The bottom of a frustrated band on an infinite decorated chain of four sites per cell

The operator cᵢ† puts a particle on site i. H is the sum of h over all shifts of the site numbers by multiples of 4. Enclose the lowest one-particle energy E₀ for
  (a) h = (−2c₁†c₂ − 2c₁†c₃ − 2c₁†c₆ + c₂†c₆ + c₃†c₄ + c₃†c₅ − c₃†c₇ − 2c₄†c₅ + h.c.) − c₂†c₂
  (b) h = (c₁†c₂ + c₁†c₃ − c₁†c₆ − c₂†c₆ − c₃†c₄ + c₃†c₅ − c₃†c₇ + c₄†c₅ + h.c.) + c₁†c₁ + 2c₄†c₄
  (c) h = (c₁†c₂ − c₁†c₃ + c₁†c₆ − c₂†c₆ − c₃†c₄ + c₃†c₅ + c₃†c₇ + c₄†c₅ + h.c.) + 2c₁†c₁ + 2c₃†c₃ + 2c₄†c₄
  (d) h = (−2c₁†c₂ + 2c₁†c₃ + c₁†c₆ + 2c₂†c₆ + 2c₃†c₄ + 2c₃†c₅ + 2c₃†c₇ + c₄†c₅ + h.c.) + 2c₂†c₂ − c₄†c₄

Bounds, including intermediate ones, are rounded outwards (lower ones down, upper ones up). Percentages come from the rounded numbers as printed.

(a) For amplitudes that gain a phase z = exp(ik) per cell, H becomes
  [0, −2 − 2z, −2 + z⁻¹, −2z⁻¹]
  [−2 − 2z⁻¹, −1 + z + z⁻¹, 0, 0]
  [−2 + z, 0, −z − z⁻¹, 1]
  [−2z, 0, 1, 0]
Making every hopping negative can only lower E₀, as replacing ψ by |ψ| shows. The least ratio Hψ/ψ of any positive ψ is then a lower bound (Barta). With all hoppings negative and z = 1, (7, 7, 5, 3) goes to (−49, −49, −34, −19), so E₀ ≥ −7.

With the true signs, and x = cos k in [−1, 1], the leading minors of H + 4.6 are
  4.6
  1.2x + 8.56 ≥ 7.36, least at x = −1
  5.6x² − 7.2x + 21.376 ≥ 19.0617, least at x ≈ 0.643
  57.76x² − 21.52x + 9.1296 ≥ 7.1251, least at x ≈ 0.186
The last is never negative and the others are positive, so by Sylvester's criterion E₀ ≥ −4.6. But det(H + 4.5) = 59x² − 20.5x − 6.5625 is −8.3025 at x = 0.2, so a level lies below −4.5.

Hence −4.6 ≤ E₀ ≤ −4.5, a gap of 2.4% of the upper bound's depth below the spectrum's mean (at −1/4). Numerically (uncertified) E₀ ≈ −4.5554, so the upper bound has 55% of the slack.

(b) Now H(z) is
  [1, 1 − z, 1 + z⁻¹, z⁻¹]
  [1 − z⁻¹, −z − z⁻¹, 0, 0]
  [1 + z, 0, −z − z⁻¹, −1]
  [z, 0, −1, 2]
With all hoppings negative and z = 1, (4, 4, 5, 2) goes to (−16, −16, −20, −5), so E₀ ≥ −4.

With the true signs, the leading minors of H + 3.4 are
  4.4
  −6.8x + 12.96 ≥ 6.16, least at x = 1
  17.6x² − 51.84x + 37.264 ≥ 3.024, least at x = 1
  95.04x² − 262.336x + 169.9056 ≥ 2.6096, least at x = 1
So E₀ ≥ −3.4. But det(H + 3.3) = 91.16x² − 241.228x + 148.5431 is −1.5249 at x = 1, so a level lies below −3.3.

Hence −3.4 ≤ E₀ ≤ −3.3, a gap of 2.5% of the upper bound's depth below the spectrum's mean (at 3/4). Numerically E₀ ≈ −3.3395, so the lower bound has 61% of the slack.

(c) Now H(z) is
  [2, 1 + z, −1 + z⁻¹, z⁻¹]
  [1 + z⁻¹, −z − z⁻¹, 0, 0]
  [−1 + z, 0, 2 + z + z⁻¹, −1]
  [z, 0, −1, 2]
With all hoppings negative and z = 1, (5, 8, 4, 2) goes to (−16, −26, −12, −5), so E₀ ≥ −13/4 = −3.25.

With the true signs, the leading minors of H + 2.9 are
  4.9
  −11.8x + 12.21 ≥ 0.41, least at x = 1
  −27.6x² − 23.6x + 54.029 ≥ 2.829, least at x = 1
  −135.24x² − 90.04x + 232.5221 ≥ 7.2421, least at x = 1
So E₀ ≥ −2.9. But det(H + 2.8) = −130.56x² − 86.16x + 206.2176 is −10.5024 at x = 1, so a level lies below −2.8.

Hence −2.9 ≤ E₀ ≤ −2.8, a gap of 2.3% of the upper bound's depth below the spectrum's mean (at 3/2). Numerically E₀ ≈ −2.8605, so the upper bound has 61% of the slack.

(d) Now H(z) is
  [0, −2 + z, 2 + 2z⁻¹, z⁻¹]
  [−2 + z⁻¹, 2 + 2z + 2z⁻¹, 0, 0]
  [2 + 2z, 0, 2z + 2z⁻¹, 2]
  [z, 0, 2, −1]
With all hoppings negative and z = 1, (3, 2, 4, 2) goes to (−24, −13, −32, −13), so E₀ ≥ −8.

With the true signs, the leading minors of H + 5.1 are
  5.1
  24.4x + 31.21 ≥ 6.81, least at x = −1
  65.6x² + 160.48x + 102.371 ≥ 7.491, least at x = −1
  284.96x² + 600.368x + 315.4711 ≥ 0.0631, least at x = −1
So E₀ ≥ −5.1. But det(H + 5) = 272x² + 552x + 277 is −3 at x = −1, so a level lies below −5.

Hence −5.1 ≤ E₀ ≤ −5, a gap of 1.9% of the upper bound's depth below the spectrum's mean (at 1/4). Numerically E₀ ≈ −5.0982, so the upper bound has 98% of the slack.